NH₃⁹⁺ as an irregular cluster: a lower bound from the local energy of a combination of Slater functions

An electron moves around these fixed nuclei, with positions (x, y, z) in bohr:
  1: charge 7 at (0, 0, 0)
  2: charge 1 at (−0.12, −0.24, −0.05)
  3: charge 1 at (0.26, 0.04, −0.06)
  4: charge 1 at (−0.3, 0.12, −0.05)
E is the ground-state energy. In atomic units, without the constant repulsion between the nuclei, H = −∇²/2 + V, where V is the sum over the nuclei of −(charge)/(distance from the nucleus). Write Δ for ∇².
A variational calculation with many Gaussians gives E ≈ −34.471 (computed). The task is to prove a lower bound without a basis set.

Terms that are alike share a coefficient, and are written as sums:
  Σ is over all the nuclei
  Σ_A is over nucleus 1
  Σ_B is over nucleus 2
  Σ_C is over nucleus 3
  Σ_D is over nucleus 4
  Σ_K is over the pair (1, 2), 0.27 apart
  Σ_L is over the pair (1, 3), 0.27 apart
  Σ_M is over the pair (1, 4), 0.33 apart
  Σ_N is over the pair (2, 4), 0.40 apart
  Σ_T is over the triple (1, 2, 4)
Inside a sum, a, b and d are the electron's distances from the first, second and third nucleus. So |∇a| = 1 and Δa = 2/a, and c = ∇a·∇b is the cosine of the angle between the directions to the two nuclei. Also r² = x² + y² + z².

For a positive function P, which may have cusps but no kink across a surface, the local energy of φ = P is
  W = Hφ/φ = V − ΔP/(2P).
For any state ψ, integration by parts gives ⟨ψ|H − W|ψ⟩ = ∫|∇ψ − ψ∇φ/φ|²/2 ≥ 0, so E ≥ inf W (Barta's inequality). If P is a linear combination of fixed functions, W ≥ a given bound is one linear constraint on the coefficients for each point, so the best bound comes from linear programs, and needs no integrals. Only a few constraints are active. Adding a multiple of f to P changes W at the rate ((V − W)f − Δf/2)/P. The sum of these rates, weighted by the active constraints' Lagrange multipliers, is the rate at which the best bound starts to change, so it gives the coefficient's sign. The exception is an f that outgrows P far away, as a negative coefficient would then make P negative. Limits are for ε → 0⁺. Where W diverges, the constraint is that its leading coefficient is not negative, and the rates are those of that coefficient. The rates use the printed coefficients. Multipliers and optimized values are only computed. The multipliers add up to 1, apart from those where W diverges, and negligible ones are left out. “Proved” means that P > 0 and W ≥ the bound were verified for all configurations by interval arithmetic on boxes, with 1/r as a coordinate far away, and with each pole bounded through its coefficient. Proved bounds are rounded down, and the gaps and their percentages come from the bounds and E as printed.

Far away, W tends to −k²/2 if P falls off as exp(−kr), so the bound can only approach E if k ≤ √(−2E) ≈ 8.30. Start with equal orbitals on all the nuclei, P = Σ(exp(−7.5a)). At a nucleus, W has a pole with coefficient 7.5/P minus the charge. For one nucleus of each kind:
  nucleus 1: P ≈ 1.347, coefficient −1.432
  nucleus 2: P ≈ 1.207, coefficient 5.214
  nucleus 3: P ≈ 1.176, coefficient 5.378
  nucleus 4: P ≈ 1.149, coefficient 5.527
A negative pole leaves W unbounded below, so this gives no bound.

Each new term comes from a scan of simple ones, with exponents and constants sized from the variational calculation. Every candidate in turn is added, with all the coefficients roughly optimized, and is set aside if that fails or makes them very large. One of the rest is picked by how close its bound comes to the computed E, with a penalty for a long formula. The other candidates shown are sampled afterwards, favouring those that gain, but leaving out any that beat it or nearly tie. Pairs of the candidates shown are tried too, though some may be skipped. A pair is kept only if it looks clearly better than those tried that include the term picked and have no tiny coefficient. The search also tries dropping a term that it added earlier. These tries are reported only when they are adopted.

Round 1. About 170 candidates are tried for a term βf, including these:
  f = Σ_A(exp(−7.5a)/(0.5 + a)), Δf = Σ_A((−15/(a(0.5 + a)) + 56.25/(0.5 + a) − 2/(a(0.5 + a)²) + 15/(0.5 + a)² + 2/(0.5 + a)³) exp(−7.5a)).
  f = Σ_M((a − b) exp(−7.5a)), Δf = Σ_M((2/a − 2/b − 30 + 15b/a + 56.25a − 56.25b + 15c) exp(−7.5a)).
  f = Σ_C(a exp(−10a)), Δf = Σ_C((2/a − 40 + 100a) exp(−10a)).
  f = Σ_A(exp(−7.5a)), Δf = Σ_A((56.25 − 15/a) exp(−7.5a)).
With all the coefficients optimized again:
  f | best β | bound
  Σ_A(exp(−7.5a)/(0.5 + a)) | 4.6 | −42
  Σ_M((a − b) exp(−7.5a)) | −1.8 | −61
  Σ_C(a exp(−10a)) | no bound
  Σ_A(exp(−7.5a)) | 14 | −39
Keep Σ_A(exp(−7.5a)), so that P = Σ(exp(−7.5a)) + β Σ_A(exp(−7.5a)).
With β = 14, E ≥ −38.6 is proved, which leaves a gap of 4.1 to the computed E.
At the optimum, the active constraint is:
  (1) (−0.08, −0.12, −0.04), 0.13 from nucleus 2: multiplier 1

Round 2. About 170 candidates are tried for a term γf, including these:
  f = Σ_K((b − a) exp(−7.5b)), Δf = Σ_K((−2/a + 2/b − 30 + 15a/b − 56.25a + 56.25b + 15c) exp(−7.5b)).
  f = Σ_B(exp(−10a)), Δf = Σ_B((100 − 20/a) exp(−10a)).
  f = Σ_L(exp(−3.75a − 7.5b)), Δf = Σ_L((−7.5/a − 15/b + 14.0625(5 + 4c)) exp(−3.75a − 7.5b)).
  f = Σ_L(exp(−3.75a − 3.75b)/(a + b)), Δf = Σ_L((−7.5/(a(a + b)) − 7.5/(b(a + b)) + 28.125(1 + c)/(a + b) − 2/(a(a + b)²) − 2/(b(a + b)²) + 15(1 + c)/(a + b)² + 4(1 + c)/(a + b)³) exp(−3.75a − 3.75b)).
  f = Σ_M(a exp(−7.5b)), Δf = Σ_M((2/a − 15a/b + 56.25a − 15c) exp(−7.5b)). It outgrows P far away, so γ ≥ 0.
  f = Σ_K(exp(−7.5b)/(0.2 + a)), Δf = Σ_K((−15/(b(0.2 + a)) + 56.25/(0.2 + a) − 2/(a(0.2 + a)²) + 15c/(0.2 + a)² + 2/(0.2 + a)³) exp(−7.5b)).
  f = Σ_N(a² exp(−7.5b)), Δf = Σ_N((6 − 15a²/b + 56.25a² − 30ac) exp(−7.5b)). It outgrows P far away, so γ ≥ 0.
With all the coefficients optimized again:
  f | rate at (1) | best γ | bound
  Σ_K((b − a) exp(−7.5b)) | 0.94 | 1.6 | −37.6
  Σ_B(exp(−10a)) | 0.36 | 1.1 | −38.3
  Σ_L(exp(−3.75a − 7.5b)) | −0.22 | −0.30 | −38.5
  Σ_L(exp(−3.75a − 3.75b)/(a + b)) | −1.6 | −0.036 | −38.5
  Σ_M(a exp(−7.5b)) | −0.15 | no gain (meaning under about 1% of what is left to gain)
  Σ_K(exp(−7.5b)/(0.2 + a)) | 8.2 | 0.092 | −37.9
  Σ_N(a² exp(−7.5b)) | −0.070 | no gain
Keep Σ_K((b − a) exp(−7.5b)), so that P = Σ(exp(−7.5a)) + β Σ_A(exp(−7.5a)) + γ Σ_K((b − a) exp(−7.5b)).
With γ = 1.6 and β = 13, E ≥ −37.7 is proved, which leaves a gap of 3.2.
At the optimum, the active constraints are:
  (1) (0.14, 0.01, −0.04), 0.13 from nucleus 3: multiplier 0.97
  (2) (−0.16, 0.02, −0.04), 0.17 from nuclei 1 and 4: multiplier 0.03

Round 3. So far k = 7.5. Try other values in P = Σ(exp(−ka)) + β Σ_A(exp(−ka)) + γ Σ_K((b − a) exp(−kb)), optimizing the coefficients for each:
  k = 5.9: set aside (meaning that the optimization failed, or made a coefficient far larger)
  k = 6.6: set aside
  k = 7.2: −37.5
  k = 7.5: −37.6
  k = 7.8: −38.2
  k = 8.3: −39.4
Keep k = 7.2, so that P = Σ(exp(−7.2a)) + β Σ_A(exp(−7.2a)) + γ Σ_K((b − a) exp(−7.2b)).
With γ = 1 and β = 15, E ≥ −37.6 is proved, which leaves a gap of 3.1.
At the optimum, the active constraints are:
  (1) (0.14, 0.01, −0.04), 0.13 from nucleus 3: multiplier 0.994
  (2) (−0.08, −0.11, −0.04), 0.14 from nuclei 1 and 2: multiplier 0.006

Round 4. About 170 candidates are tried for a term δf, including these:
  f = Σ_C(a² exp(−10a)), Δf = Σ_C((6 − 60a + 100a²) exp(−10a)).
  f = Σ_M((b² − a²) exp(−10b)), Δf = Σ_M((20a²/b − 60b − 100a² + 40ac + 100b²) exp(−10b)).
  f = Σ_N(exp(−1.44a − 5.76b)), Δf = Σ_N((−2.88/a − 11.52/b + 2.0736(17 + 8c)) exp(−1.44a − 5.76b)).
  f = y² exp(−10√(0.1 + r²)), Δf = (2 + 100r²y²/(0.1 + r²) + 10r²y²/((0.1 + r²)√(0.1 + r²)) − 70y²/√(0.1 + r²)) exp(−10√(0.1 + r²)).
  f = Σ_T(exp(−2.4a − 2.4b − 2.4d)).
With all the coefficients optimized again:
  f | rates at (1), (2) | weighted sum | best δ | bound
  Σ_C(a² exp(−10a)) | −0.018, −0.0085 | −0.018 | −22 | −37.2
  Σ_M((b² − a²) exp(−10b)) | −0.0053, 0.016 | −0.0052 | no gain
  Σ_N(exp(−1.44a − 5.76b)) | −0.20, −0.21 | −0.20 | −0.35 | −37.5
  y² exp(−10√(0.1 + r²)) | −0.0050, −0.0010 | −0.0050 | −130 | −36.9
  Σ_T(exp(−2.4a − 2.4b − 2.4d)) | −0.26, 0.59 | −0.25 | −0.30 | −37.5
Keep y² exp(−10√(0.1 + r²)), so that P = Σ(exp(−7.2a)) + β Σ_A(exp(−7.2a)) + γ Σ_K((b − a) exp(−7.2b)) + δy² exp(−10√(0.1 + r²)).
With δ = −120, γ = 1.5 and β = 14, E ≥ −37.1 is proved, which leaves a gap of 2.6.
At the optimum, the active constraints are:
  (1) (0.12, 0.01, −0.04), 0.13 from nucleus 1: multiplier 0.6
  (2) (−0.06, −0.13, −0.03), 0.13 from nucleus 2: multiplier 0.33
  (3) (0, 0.4, −0.01), 0.40 from nucleus 1: multiplier 0.07
  (4) (ε − 0.12, −0.24, −0.05), on nucleus 2: the coefficient of 1/ε in W, multiplier 0.3

Round 5. About 170 candidates are tried for a term ηf, including these:
  f = z² exp(−7.2√(0.1 + r²))/(0.1 + r²), Δf = (2/(0.1 + r²) − 50.4z²/((0.1 + r²)√(0.1 + r²)) − 14z²/(0.1 + r²)² + 51.84r²z²/(0.1 + r²)² + 36r²z²/((0.1 + r²)²√(0.1 + r²)) + 8r²z²/(0.1 + r²)³) exp(−7.2√(0.1 + r²)).
  f = Σ_M(a² exp(−7.2b)), Δf = Σ_M((6 − 14.4a²/b + 51.84a² − 28.8ac) exp(−7.2b)). It outgrows P far away, so η ≥ 0.
  f = Σ_L(exp(−7.2a)/(0.2 + b)), Δf = Σ_L((−14.4/(a(0.2 + b)) + 51.84/(0.2 + b) − 2/(b(0.2 + b)²) + 14.4c/(0.2 + b)² + 2/(0.2 + b)³) exp(−7.2a)).
  f = y² exp(−10√(0.03 + r²)), Δf = (2 + 100r²y²/(0.03 + r²) + 10r²y²/((0.03 + r²)√(0.03 + r²)) − 70y²/√(0.03 + r²)) exp(−10√(0.03 + r²)).
  f = Σ_C(a² exp(−10a)).
  f = Σ_N(b exp(−7.2a)), Δf = Σ_N((2/b − 14.4b/a + 51.84b − 14.4c) exp(−7.2a)). It outgrows P far away, so η ≥ 0.
With all the coefficients optimized again:
  f | rates at (1), (2), (3), (4) | weighted sum | best η | bound
  z² exp(−7.2√(0.1 + r²))/(0.1 + r²) | −0.098, −0.11, −0.12, −0.00027 | −0.10 | −6.5 | −36.32
  Σ_M(a² exp(−7.2b)) | −0.014, −0.042, 0.10, −0.0016 | −0.016 | no gain
  Σ_L(exp(−7.2a)/(0.2 + b)) | 5.8, −0.98, −0.31, −0.080 | 3.1 | 0.010 | −36.91
  y² exp(−10√(0.03 + r²)) | −0.018, 0.013, 0.087, −0.00087 | −0.00068 | no gain
  Σ_C(a² exp(−10a)) | −0.012, −0.0089, 0.041, −0.00076 | −0.0075 | −20 | −36.81
  Σ_N(b exp(−7.2a)) | −0.18, −0.19, 0.028, 0.93 | 0.11 | no gain
Keep z² exp(−7.2√(0.1 + r²))/(0.1 + r²), so that P = Σ(exp(−7.2a)) + β Σ_A(exp(−7.2a)) + γ Σ_K((b − a) exp(−7.2b)) + δy² exp(−10√(0.1 + r²)) + ηz² exp(−7.2√(0.1 + r²))/(0.1 + r²).
With η = −6.5, δ = −130, γ = 1.55 and β = 13.68, E ≥ −36.36 is proved, which leaves a gap of 1.9.
At the optimum, the active constraints are:
  (1) (−0.05, −0.12, −0.09), 0.14 from nucleus 2: multiplier 0.38
  (2) (0.12, 0.01, −0.06), 0.13 from nucleus 1: multiplier 0.35
  (3) (−0.02, −0.08, −0.19), 0.21 from nucleus 1: multiplier 0.21
  (4) (0, 0.41, −0.02), 0.41 from nucleus 1: multiplier 0.06
  (5) (ε − 0.12, −0.24, −0.05), on nucleus 2: the coefficient of 1/ε in W, multiplier 0.34

Round 6. About 170 candidates are tried for a term ζf, including these:
  f = Σ_D(exp(−10a)), Δf = Σ_D((100 − 20/a) exp(−10a)).
  f = z exp(−7.2√(0.03 + r²))/(0.03 + r²), Δf = (−36z/((0.03 + r²)√(0.03 + r²)) − 10z/(0.03 + r²)² + 51.84r²z/(0.03 + r²)² + 36r²z/((0.03 + r²)²√(0.03 + r²)) + 8r²z/(0.03 + r²)³) exp(−7.2√(0.03 + r²)).
  f = Σ_K(a exp(−7.2b)), Δf = Σ_K((2/a − 14.4a/b + 51.84a − 14.4c) exp(−7.2b)). It outgrows P far away, so ζ ≥ 0.
  f = Σ_A(a exp(−10a)), Δf = Σ_A((2/a − 40 + 100a) exp(−10a)).
  f = Σ_N(exp(−7.2a)/(0.5 + b)), Δf = Σ_N((−14.4/(a(0.5 + b)) + 51.84/(0.5 + b) − 2/(b(0.5 + b)²) + 14.4c/(0.5 + b)² + 2/(0.5 + b)³) exp(−7.2a)).
With all the coefficients optimized again:
  f | rates at (1), (2), (3), (4), (5) | weighted sum | best ζ | bound
  Σ_D(exp(−10a)) | −0.25, −0.12, −0.21, −0.27, −0.0069 | −0.20 | −0.53 | −36.22
  z exp(−7.2√(0.03 + r²))/(0.03 + r²) | −4.0, −3.7, −4.3, −0.030, 0.018 | −3.7 | −0.15 | −36.00
  Σ_K(a exp(−7.2b)) | −0.71, −0.094, −0.19, 0.044, 0.65 | −0.12 | no gain
  Σ_A(a exp(−10a)) | 0.10, 0.090, 0.12, 0.055, −0.0068 | 0.096 | no gain
  Σ_N(exp(−7.2a)/(0.5 + b)) | 0.56, −0.52, −0.15, −0.085, 2.6 | 0.88 | 0.11 | −36.27
Keep z exp(−7.2√(0.03 + r²))/(0.03 + r²), so that P = Σ(exp(−7.2a)) + β Σ_A(exp(−7.2a)) + γ Σ_K((b − a) exp(−7.2b)) + δy² exp(−10√(0.1 + r²)) + ηz² exp(−7.2√(0.1 + r²))/(0.1 + r²) + ζz exp(−7.2√(0.03 + r²))/(0.03 + r²).
With ζ = −0.15, η = −6.9, δ = −120, γ = 1.5 and β = 13.8, E ≥ −36.04 is proved, which leaves a gap of 1.6.

So far, P = Σ(exp(−7.2a)) + 13.8 Σ_A(exp(−7.2a)) + 1.5 Σ_K((b − a) exp(−7.2b)) − 120y² exp(−10√(0.1 + r²)) − 6.9z² exp(−7.2√(0.1 + r²))/(0.1 + r²) − 0.15z exp(−7.2√(0.03 + r²))/(0.03 + r²)
gives E ≥ −36.04. The gap is 4.6% of the binding energy, −E.

The search went further. Those steps are left out, as each gained little or was not proved, but they did lead to a better bound. The best one proved is E ≥ −35.81, which leaves a gap of 1.3, and comes from
  P = Σ(exp(−7.2a)) + 14.3 Σ_A(exp(−7.2a)) + 1.5 Σ_K((b − a) exp(−7.2b)) − 140y² exp(−10√(0.1 + r²)) − 8.3z² exp(−7.2√(0.1 + r²))/(0.1 + r²) − 0.2z exp(−7.2√(0.03 + r²))/(0.03 + r²) − 90x² exp(−10√(0.1 + r²)).